Li₃H⁹⁺ as an irregular planar cluster: a lower bound from the local energy of a combination of Slater functions

An electron moves around these fixed nuclei, with positions (x, y, z) in bohr:
  1: charge 1 at (−0.46, −0.07, 0)
  2: charge 3 at (−0.04, −0.25, 0)
  3: charge 3 at (0.24, 0.02, 0)
  4: charge 3 at (−0.18, 0.22, 0)
E is the ground-state energy. In atomic units, without the constant repulsion between the nuclei, H = −∇²/2 + V, where V is the sum over the nuclei of −(charge)/(distance from the nucleus). Write Δ for ∇².
A variational calculation with many Gaussians gives E ≈ −21.648 (computed). The task is to prove a lower bound without a basis set.

Terms that are alike share a coefficient, and are written as sums:
  Σ is over all the nuclei
  Σ_A is over nucleus 1
  Σ_C is over nucleus 3
  Σ_K is over the pair (1, 4), 0.40 apart
  Σ_L is over the pair (2, 3), 0.39 apart
  Σ_M is over the pair (1, 2), 0.46 apart
  Σ_N is over the pair (3, 4), 0.47 apart
  Σ_O is over the pair (2, 4), 0.49 apart
  Σ_T is over the triple (1, 2, 4)
Inside a sum, a, b and d are the electron's distances from the first, second and third nucleus. So |∇a| = 1 and Δa = 2/a, and c = ∇a·∇b is the cosine of the angle between the directions to the two nuclei. Also r² = x² + y² + z².

For a positive function P, which may have cusps but no kink across a surface, the local energy of φ = P is
  W = Hφ/φ = V − ΔP/(2P).
For any state ψ, integration by parts gives ⟨ψ|H − W|ψ⟩ = ∫|∇ψ − ψ∇φ/φ|²/2 ≥ 0, so E ≥ inf W (Barta's inequality). If P is a linear combination of fixed functions, W ≥ a given bound is one linear constraint on the coefficients for each point, so the best bound comes from linear programs, and needs no integrals. Only a few constraints are active. Adding a multiple of f to P changes W at the rate ((V − W)f − Δf/2)/P. The sum of these rates, weighted by the active constraints' Lagrange multipliers, is the rate at which the best bound starts to change, so it gives the coefficient's sign. The exception is an f that outgrows P far away, as a negative coefficient would then make P negative. Limits are for ε → 0⁺. Where W diverges, the constraint is that its leading coefficient is not negative, and the rates are those of that coefficient. The rates use the printed coefficients. Multipliers and optimized values are only computed. The multipliers add up to 1, apart from those where W diverges, and negligible ones are left out. “Proved” means that P > 0 and W ≥ the bound were verified for all configurations by interval arithmetic on boxes, with 1/r as a coordinate far away, and with each pole bounded through its coefficient. Proved bounds are rounded down, and the gaps and their percentages come from the bounds and E as printed.

Far away, W tends to −k²/2 if P falls off as exp(−kr), so the bound can only approach E if k ≤ √(−2E) ≈ 6.58. Start with equal orbitals on all the nuclei, P = Σ(exp(−6.1a)). At a nucleus, W has a pole with coefficient 6.1/P minus the charge. For one nucleus of each kind:
  nucleus 1: P ≈ 1.161, coefficient 4.254
  nucleus 2: P ≈ 1.205, coefficient 2.062
  nucleus 3: P ≈ 1.165, coefficient 2.236
  nucleus 4: P ≈ 1.194, coefficient 2.109
No pole is negative, and E ≥ −32.9 is proved, which leaves a gap of 11 to the computed E. W is lowest at (−0.03, 0, 0), 0.25 from nucleus 2, which is constraint (1).

Each new term comes from a scan of simple ones, with exponents and constants sized from the variational calculation. Every candidate in turn is added, with all the coefficients roughly optimized, and is set aside if that fails or makes them very large. One of the rest is picked by how close its bound comes to the computed E, with a penalty for a long formula. The other candidates shown are sampled afterwards, favouring those that gain, but leaving out any that beat it or nearly tie. Pairs of the candidates shown are tried too, though some may be skipped. A pair is kept only if it looks clearly better than those tried that include the term picked and have no tiny coefficient. The search also tries dropping a term that it added earlier. These tries are reported only when they are adopted.

Round 1. About 180 candidates are tried for a term βf, including these:
  f = Σ_O(exp(−5a − 5b)), Δf = Σ_O((−10/a − 10/b + 50 + 50c) exp(−5a − 5b)).
  f = Σ_K((a + b) exp(−3.05a − 3.05b)), Δf = Σ_K((2/a − 6.1(a + b)/a + 2/b − 6.1(a + b)/b − 12.2(1 + c) + 18.605(1 + c)(a + b)) exp(−3.05a − 3.05b)). It outgrows P far away, so β ≥ 0.
  f = Σ_M(exp(−4.88a − 1.22b)), Δf = Σ_M((−9.76/a − 2.44/b + 1.4884(17 + 8c)) exp(−4.88a − 1.22b)).
  f = Σ_N(ab exp(−3.05a − 3.05b)), Δf = Σ_N((2a/b + 2b/a − 6.1a(2 + c) − 6.1b(2 + c) + 2c + 18.605ab(1 + c)) exp(−3.05a − 3.05b)). It outgrows P far away, so β ≥ 0.
  f = Σ_M((b² − a²) exp(−10b)), Δf = Σ_M((20a²/b − 60b − 100a² + 40ac + 100b²) exp(−10b)).
  f = Σ_O((a + b) exp(−3.05a − 3.05b)), Δf = Σ_O((2/a − 6.1(a + b)/a + 2/b − 6.1(a + b)/b − 12.2(1 + c) + 18.605(1 + c)(a + b)) exp(−3.05a − 3.05b)). It outgrows P far away, so β ≥ 0.
  f = exp(−10√(0.3 + r²)), Δf = (100r²/(0.3 + r²) + 10r²/((0.3 + r²)√(0.3 + r²)) − 30/√(0.3 + r²)) exp(−10√(0.3 + r²)).
With all the coefficients optimized again:
  f | rate at (1) | best β | bound
  Σ_O(exp(−5a − 5b)) | 3.4 | 4.5 | −29.1
  Σ_K((a + b) exp(−3.05a − 3.05b)) | 0.64 | 3.6 | −32.0
  Σ_M(exp(−4.88a − 1.22b)) | −0.20 | no gain (meaning under about 1% of what is left to gain)
  Σ_N(ab exp(−3.05a − 3.05b)) | 0.10 | 14 | −32.0
  Σ_M((b² − a²) exp(−10b)) | 0.61 | 1.6 | −32.0
  Σ_O((a + b) exp(−3.05a − 3.05b)) | 0.85 | 8.0 | −30.1
  exp(−10√(0.3 + r²)) | 0.14 | 95 | −25.7
Keep exp(−10√(0.3 + r²)), so that P = Σ(exp(−6.1a)) + β exp(−10√(0.3 + r²)).
With β = 100, E ≥ −25.8 is proved, which leaves a gap of 4.2.
At the optimum, the active constraints are:
  (1) (0.02, 0.02, 0.72), 0.75 from nucleus 3: multiplier 0.62
  (2) (0.09, −0.12, 0), 0.18 from nucleus 2: multiplier 0.38

Round 2. About 170 candidates are tried for a term γf, including these:
  f = Σ_K(a² exp(−6.1b)), Δf = Σ_K((6 − 12.2a²/b + 37.21a² − 24.4ac) exp(−6.1b)). It outgrows P far away, so γ ≥ 0.
  f = Σ_K(exp(−4.88a − 1.22b)), Δf = Σ_K((−9.76/a − 2.44/b + 1.4884(17 + 8c)) exp(−4.88a − 1.22b)).
  f = Σ_C(a³ exp(−6.1a)), Δf = Σ_C((12a − 48.8a² + 37.21a³) exp(−6.1a)). It outgrows P far away, so γ ≥ 0.
  f = Σ_N(exp(−3.05a − 6.1b)), Δf = Σ_N((−6.1/a − 12.2/b + 9.3025(5 + 4c)) exp(−3.05a − 6.1b)).
  f = Σ_C(a² exp(−6.1a)), Δf = Σ_C((6 − 36.6a + 37.21a²) exp(−6.1a)). It outgrows P far away, so γ ≥ 0.
With all the coefficients optimized again:
  f | rates at (1), (2) | weighted sum | best γ | bound
  Σ_K(a² exp(−6.1b)) | 1.6, −0.27 | 0.89 | 0.19 | −25.6
  Σ_K(exp(−4.88a − 1.22b)) | 0.26, −0.72 | −0.11 | no gain
  Σ_C(a³ exp(−6.1a)) | 1.5, −0.13 | 0.88 | 2.4 | −24.7
  Σ_N(exp(−3.05a − 6.1b)) | −0.27, −0.36 | −0.30 | no gain
  Σ_C(a² exp(−6.1a)) | 1.7, −0.17 | 0.99 | 1.9 | −24.8
Keep Σ_C(a³ exp(−6.1a)), so that P = Σ(exp(−6.1a)) + β exp(−10√(0.3 + r²)) + γ Σ_C(a³ exp(−6.1a)).
With γ = 2 and β = 160, E ≥ −24.8 is proved, which leaves a gap of 3.2.
At the optimum, the active constraints are:
  (1) (−0.24, 0.09, 0), 0.14 from nucleus 4: multiplier 0.82
  (2) (0.01, −0.16, 0), 0.10 from nucleus 2: multiplier 0.1
  (3) (−0.24, −0.05, 0.59), 0.63 from nucleus 1: multiplier 0.08

Round 3. So far k = 6.1. Try other values in P = Σ(exp(−ka)) + β exp(−10√(0.3 + r²)) + γ Σ_C(a³ exp(−ka)), optimizing the coefficients for each:
  k = 4.7: −28.3
  k = 5.2: −26.5
  k = 5.7: −25.2
  k = 6.1: −24.7
  k = 6.5: −24.8
So k stays at 6.1.

Round 4. About 170 candidates are tried for a term δf, including these:
  f = Σ_L(exp(−3.05a − 6.1b)), Δf = Σ_L((−6.1/a − 12.2/b + 9.3025(5 + 4c)) exp(−3.05a − 6.1b)).
  f = z² exp(−10√(0.1 + r²)), Δf = (2 + 100r²z²/(0.1 + r²) + 10r²z²/((0.1 + r²)√(0.1 + r²)) − 70z²/√(0.1 + r²)) exp(−10√(0.1 + r²)).
  f = r² exp(−6.1√(0.1 + r²)), Δf = (6 + 37.21r⁴/(0.1 + r²) + 6.1r⁴/((0.1 + r²)√(0.1 + r²)) − 42.7r²/√(0.1 + r²)) exp(−6.1√(0.1 + r²)).
  f = z² exp(−6.1√(0.1 + r²))/(0.1 + r²), Δf = (2/(0.1 + r²) − 42.7z²/((0.1 + r²)√(0.1 + r²)) − 14z²/(0.1 + r²)² + 37.21r²z²/(0.1 + r²)² + 30.5r²z²/((0.1 + r²)²√(0.1 + r²)) + 8r²z²/(0.1 + r²)³) exp(−6.1√(0.1 + r²)).
  f = Σ_T(exp(−2.1a − 2.1b − 2.1d)).
  f = x² exp(−10√(0.1 + r²)), Δf = (2 + 100r²x²/(0.1 + r²) + 10r²x²/((0.1 + r²)√(0.1 + r²)) − 70x²/√(0.1 + r²)) exp(−10√(0.1 + r²)).
With all the coefficients optimized again:
  f | rates at (1), (2), (3) | weighted sum | best δ | bound
  Σ_L(exp(−3.05a − 6.1b)) | −0.39, 1.8, −0.19 | −0.16 | no gain
  z² exp(−10√(0.1 + r²)) | −0.015, −0.021, 0.026 | −0.012 | −33 | −24.4
  r² exp(−6.1√(0.1 + r²)) | −0.083, −0.19, 0.67 | −0.033 | −3.4 | −24.6
  z² exp(−6.1√(0.1 + r²))/(0.1 + r²) | −0.44, −0.67, 0.98 | −0.35 | −1.5 | −24.3
  Σ_T(exp(−2.1a − 2.1b − 2.1d)) | 2.1, −0.22, 0.48 | 1.7 | no gain
  x² exp(−10√(0.1 + r²)) | 0.026, −0.021, −0.0017 | 0.019 | no gain
Keep z² exp(−6.1√(0.1 + r²))/(0.1 + r²), so that P = Σ(exp(−6.1a)) + β exp(−10√(0.3 + r²)) + γ Σ_C(a³ exp(−6.1a)) + δz² exp(−6.1√(0.1 + r²))/(0.1 + r²).
With δ = −1.5, γ = 8.3 and β = 180, E ≥ −24.4 is proved, which leaves a gap of 2.8.
At the optimum, the active constraints are:
  (1) (−0.17, −0.03, 0.46), 0.52 from nucleus 4: multiplier 0.31
  (2) (0.17, −0.13, 0), 0.17 from nucleus 3: multiplier 0.28
  (3) (0.01, −0.17, 0), 0.094 from nucleus 2: multiplier 0.27
  (4) (−0.24, 0.1, 0), 0.13 from nucleus 4: multiplier 0.14

Round 5. About 170 candidates are tried for a term ηf, including these:
  f = Σ_L((a + b) exp(−3.05a − 3.05b)), Δf = Σ_L((2/a − 6.1(a + b)/a + 2/b − 6.1(a + b)/b − 12.2(1 + c) + 18.605(1 + c)(a + b)) exp(−3.05a − 3.05b)).
  f = Σ_L(ab exp(−3.05a − 3.05b)), Δf = Σ_L((2a/b + 2b/a − 6.1a(2 + c) − 6.1b(2 + c) + 2c + 18.605ab(1 + c)) exp(−3.05a − 3.05b)).
  f = z² exp(−6.1√(0.3 + r²))/(0.3 + r²), Δf = (2/(0.3 + r²) − 42.7z²/((0.3 + r²)√(0.3 + r²)) − 14z²/(0.3 + r²)² + 37.21r²z²/(0.3 + r²)² + 30.5r²z²/((0.3 + r²)²√(0.3 + r²)) + 8r²z²/(0.3 + r²)³) exp(−6.1√(0.3 + r²)).
  f = Σ_C(a² exp(−6.1a)).
  f = Σ_L(exp(−3.05a − 3.05b)), Δf = Σ_L((−6.1/a − 6.1/b + 18.605(1 + c)) exp(−3.05a − 3.05b)).
With all the coefficients optimized again:
  f | rates at (1), (2), (3), (4) | weighted sum | best η | bound
  Σ_L((a + b) exp(−3.05a − 3.05b)) | 0.86, −0.68, −1.6, −0.50 | −0.43 | −0.23 | −24.25
  Σ_L(ab exp(−3.05a − 3.05b)) | 0.39, −0.12, −0.42, −0.081 | −0.037 | no gain
  z² exp(−6.1√(0.3 + r²))/(0.3 + r²) | 0.36, −0.068, −0.063, −0.055 | 0.068 | 11 | −24.03
  Σ_C(a² exp(−6.1a)) | 0.30, −0.27, −0.17, −0.088 | −0.041 | −1.7 | −24.28
  Σ_L(exp(−3.05a − 3.05b)) | 0.040, 3.8, 3.2, −0.90 | 1.8 | no gain
Keep z² exp(−6.1√(0.3 + r²))/(0.3 + r²), so that P = Σ(exp(−6.1a)) + β exp(−10√(0.3 + r²)) + γ Σ_C(a³ exp(−6.1a)) + δz² exp(−6.1√(0.1 + r²))/(0.1 + r²) + ηz² exp(−6.1√(0.3 + r²))/(0.3 + r²).
With η = 10, δ = −3, γ = 3 and β = 200, E ≥ −24.2 is proved, which leaves a gap of 2.6.

Round 6. About 170 candidates are tried for a term ζf, including these:
  f = Σ_K(exp(−3.05a − 6.1b)), Δf = Σ_K((−6.1/a − 12.2/b + 9.3025(5 + 4c)) exp(−3.05a − 6.1b)).
  f = Σ_A(exp(−10a)), Δf = Σ_A((100 − 20/a) exp(−10a)).
  f = Σ_L(ab exp(−10a − 10b)), Δf = Σ_L((2a/b + 2b/a − 20a(2 + c) − 20b(2 + c) + 2c + 200ab(1 + c)) exp(−10a − 10b)).
  f = Σ_M(exp(−1.22a − 4.88b)), Δf = Σ_M((−2.44/a − 9.76/b + 1.4884(17 + 8c)) exp(−1.22a − 4.88b)).
  f = Σ_T(abd exp(−2.1a − 2.1b − 2.1d)).
  f = Σ_K((b² − a²) exp(−10b)), Δf = Σ_K((20a²/b − 60b − 100a² + 40ac + 100b²) exp(−10b)).
  f = Σ_N(ab exp(−3.05a − 3.05b)).
With all the coefficients optimized again:
  f | best ζ | bound
  Σ_K(exp(−3.05a − 6.1b)) | 0.066 | −23.81
  Σ_A(exp(−10a)) | −0.53 | −23.70
  Σ_L(ab exp(−10a − 10b)) | −25 | −23.99
  Σ_M(exp(−1.22a − 4.88b)) | no gain
  Σ_T(abd exp(−2.1a − 2.1b − 2.1d)) | no gain
  Σ_K((b² − a²) exp(−10b)) | 0.53 | −23.78
  Σ_N(ab exp(−3.05a − 3.05b)) | −1.4 | −23.96
Keep Σ_A(exp(−10a)), so that P = Σ(exp(−6.1a)) + β exp(−10√(0.3 + r²)) + γ Σ_C(a³ exp(−6.1a)) + δz² exp(−6.1√(0.1 + r²))/(0.1 + r²) + ηz² exp(−6.1√(0.3 + r²))/(0.3 + r²) + ζ Σ_A(exp(−10a)).
With ζ = −0.5, η = 7, δ = −2.6, γ = 5 and β = 186, E ≥ −23.8 is proved, which leaves a gap of 2.2.
At the optimum, the active constraints are:
  (1) (0.329, −0.303, 0), 0.34 from nucleus 3: multiplier 0.56
  (2) (0.02, −0.17, 0), 0.10 from nucleus 2: multiplier 0.27
  (3) (−0.03, −0.03, 0.36), 0.42 from nucleus 2: multiplier 0.17
  (4) (ε − 0.46, −0.07, 0), on nucleus 1: the coefficient of 1/ε in W, multiplier 0.011

Round 7. About 170 candidates are tried for a term κf, including these:
  f = Σ_K(b² exp(−6.1a)), Δf = Σ_K((6 − 12.2b²/a + 37.21b² − 24.4bc) exp(−6.1a)).
  f = Σ_L((a − b)² exp(−3.05a − 3.05b)), Δf = Σ_L((4(a − b)/a − 6.1(a − b)²/a − 4(a − b)/b − 6.1(a − b)²/b + 4(1 − c) + 18.605(1 + c)(a − b)²) exp(−3.05a − 3.05b)).
  f = Σ_K(exp(−4.88a − 1.22b)).
  f = Σ_K(exp(−6.1a)/(1 + b)), Δf = Σ_K((−12.2/(a(1 + b)) + 37.21/(1 + b) − 2/(b(1 + b)²) + 12.2c/(1 + b)² + 2/(1 + b)³) exp(−6.1a)).
  f = Σ_M(exp(−1.22a − 4.88b)).
  f = Σ_L((b − a) exp(−6.1b)), Δf = Σ_L((−2/a + 2/b − 12.2(b − a)/b + 12.2(c − 1) + 37.21(b − a)) exp(−6.1b)).
With all the coefficients optimized again:
  f | rates at (1), (2), (3), (4) | weighted sum | best κ | bound
  Σ_K(b² exp(−6.1a)) | −0.0072, −0.20, −0.020, 0.94 | −0.051 | no gain
  Σ_L((a − b)² exp(−3.05a − 3.05b)) | −0.31, −0.19, −0.11, −0.0029 | −0.24 | −1.1 | −23.49
  Σ_K(exp(−4.88a − 1.22b)) | −0.15, −1.1, −0.29, 2.6 | −0.40 | −0.19 | −23.63
  Σ_K(exp(−6.1a)/(1 + b)) | −0.11, −0.80, −0.37, 4.1 | −0.30 | −0.31 | −23.62
  Σ_M(exp(−1.22a − 4.88b)) | −0.36, 2.5, −0.10, −0.015 | 0.46 | 0.11 | −23.67
  Σ_L((b − a) exp(−6.1b)) | 0.99, 1.7, 0.32, −0.0054 | 1.1 | 0.42 | −23.36
Keep Σ_L((b − a) exp(−6.1b)), so that P = Σ(exp(−6.1a)) + β exp(−10√(0.3 + r²)) + γ Σ_C(a³ exp(−6.1a)) + δz² exp(−6.1√(0.1 + r²))/(0.1 + r²) + ηz² exp(−6.1√(0.3 + r²))/(0.3 + r²) + ζ Σ_A(exp(−10a)) + κ Σ_L((b − a) exp(−6.1b)).
With κ = 0.4, ζ = −0.53, η = 7, δ = −2.3, γ = 5 and β = 170, E ≥ −23.39 is proved, which leaves a gap of 1.7.

In all, P = Σ(exp(−6.1a)) + 170 exp(−10√(0.3 + r²)) + 5 Σ_C(a³ exp(−6.1a)) − 2.3z² exp(−6.1√(0.1 + r²))/(0.1 + r²) + 7z² exp(−6.1√(0.3 + r²))/(0.3 + r²) − 0.53 Σ_A(exp(−10a)) + 0.4 Σ_L((b − a) exp(−6.1b))
gives E ≥ −23.39. The gap is 8.0% of the binding energy, −E.